Ground-state bootstrap of coupled anharmonic modes

On the whole of ℝ², with ħ = 1, H = ½(p_x² + p_y²) + V and
  V = 0.5x² + 0.5y² + 0.5y⁴ − 2xy.
Bound the ground energy E₀ on both sides.

Bounds, including derived ones, are rounded outwards (lower ones down, upper ones up). Widths and growth factors come from the printed numbers, and keep two significant digits.

The ground state is invariant under (x, y) → (−x, −y). The partial derivatives of V are
  V_x = x − 2y
  V_y = 2y³ − 2x + y
Stationarity, ⟨[H, O]⟩ = 0, gives
  O = xp_x: ⟨p_x²⟩ = ⟨x²⟩ − 2⟨xy⟩
  O = yp_y: ⟨p_y²⟩ = 2⟨y⁴⟩ − 2⟨xy⟩ + ⟨y²⟩
  O = xp_y − yp_x: 2⟨xy³⟩ − 2⟨x²⟩ + 2⟨y²⟩ = 0
So E₀ = ⟨ε⟩, with ε = 1.5y⁴ + x² − 4xy + y².

Every state has ⟨O†O⟩ ≥ 0, and the ground state also has ⟨O†[H, O]⟩ ≥ 0, as O cannot lower its energy. For O = ∂_x + W, with a polynomial W, these are ⟨P⟩ ≥ 0 and ⟨N⟩ ≥ 0, where
  P = xV_x + W² − W_x, N = ½V_xx − 2WV_x + 0.5|∇W|², and likewise in the other variables.

From below:
  O = ∂_x + 0.5x − 0.8y: P₁ = 1.25x² − 2.8xy + 0.64y² − 0.5
  O = ∂_y − 0.8x + 1.8y: P₂ = 2y⁴ + 0.64x² − 4.88xy + 4.24y² − 1.8
  ε − 0.5P₁ − 0.5P₂ = 0.5y⁴ + 0.055x² − 0.16xy − 1.44y² + 1.15
This equals −0.1 + Σ vᵀGv, where the positive pivots of G's Gaussian elimination show that it is a sum of squares:
  v = (y², 1), G = [0.5, −0.78; −0.78, 1.25], pivots ≈ 0.50, 0.033
  v = (x, y), G = [0.055, −0.08; −0.08, 0.12], pivots ≈ 0.055, 0.0036
Hence E₀ ≥ −0.1.

Give weight 1 to y and weight 2 to x and each momentum. Both conditions, for all O up to a total weight, and stationarity, for products of two such O, form a semidefinite program in the moments. Its least and greatest ⟨H⟩ bound E₀, and its duals are checked exactly. The width between the bounds is relative to the zero-point energy, E₀ − min V ≈ 1.79.

constraints | free moments | lower | upper | width | seconds
⟨V⟩ with position moments only | 4 | −1.1251 | none | — | 0.01
weight 2, without ⟨O†[H, O]⟩ ≥ 0 | 4 | 0.01 | none | — | 0.02
weight 2 (6 operators) | 4 | 0.01 | 0.83 | 0.46 | 0.04
weight 3 (10 operators) | 8 | 0.574 | 0.83 | 0.14 | 0.05
weight 4 (20 operators) | 13 | 0.6665 | 0.710 | 0.024 | 0.09
weight 5 (30 operators) | 22 | 0.66931 | 0.685 | 0.0088 | 0.2
weight 6 (50 operators) | 29 | 0.66963937 | 0.6696414 | 1.1×10⁻⁶ | 0.6
weight 7 (70 operators) | 45 | 0.66963977 | 0.66963981 | 2.2×10⁻⁸ | 2

Trial states give E₀ ≤ 0.86 (Hartree product) and E₀ ≤ 0.66963979 (44 oscillator states a variable). The bootstrap's upper bound passes the first at weight 2.

With constraints left out at weight 6, each bound's distance from the opposite end of the best interval, [0.66963977, 0.66963979], grows by the factor in brackets:

restriction | lower | upper
momenta appear in no product | 0.589 (×1.9×10⁵) | 0.80 (×80000)
no product of two momenta | 0.66921 (×1000) | 0.700 (×19000)
no O above weight 2 mixes variables | 0.6663 (×8000) | 0.701 (×19000)
⟨O†[H, O]⟩ ≥ 0 only to weight 5, stationarity kept | 0.66931 (×790) | 0.685 (×9400)
⟨O†O⟩ only to weight 5 | 0.6696382 (×3.8) | 0.669664 (×15)

The same constraints bound other means. The further columns are uncertified.

mean of | certified at weight 6 | a loose optimum at weight 2, without ⟨O†[H, O]⟩ ≥ 0 | Hartree product state
x² | [3.29955, 3.29959] | 5.44 | 4.33
y² | [0.93034, 0.93036] | 1.51 | 1.14
xy | [1.49266, 1.49269] | 2.60 | 1.92
x⁴ | [20.80430, 20.80459] | not fixed | 26.94
p_x² | [0.31421, 0.31422] | 0.25 | 0.50

The covariance of x and y is in [1.49266, 1.49269], so they are correlated. O = x + 0.73y − 0.09y³ has zero mean, ⟨O[H, O]⟩ ≤ 0.6417 and ⟨O²⟩ ≥ 5.3667, so E₁ − E₀ ≤ 0.120 (diagonalization gives 0.092). The harmonic approximation min V + ½Σω, with min V ≈ −1.125 and ω ≈ 0.76, 3.23, gives 0.87, which is provably too high.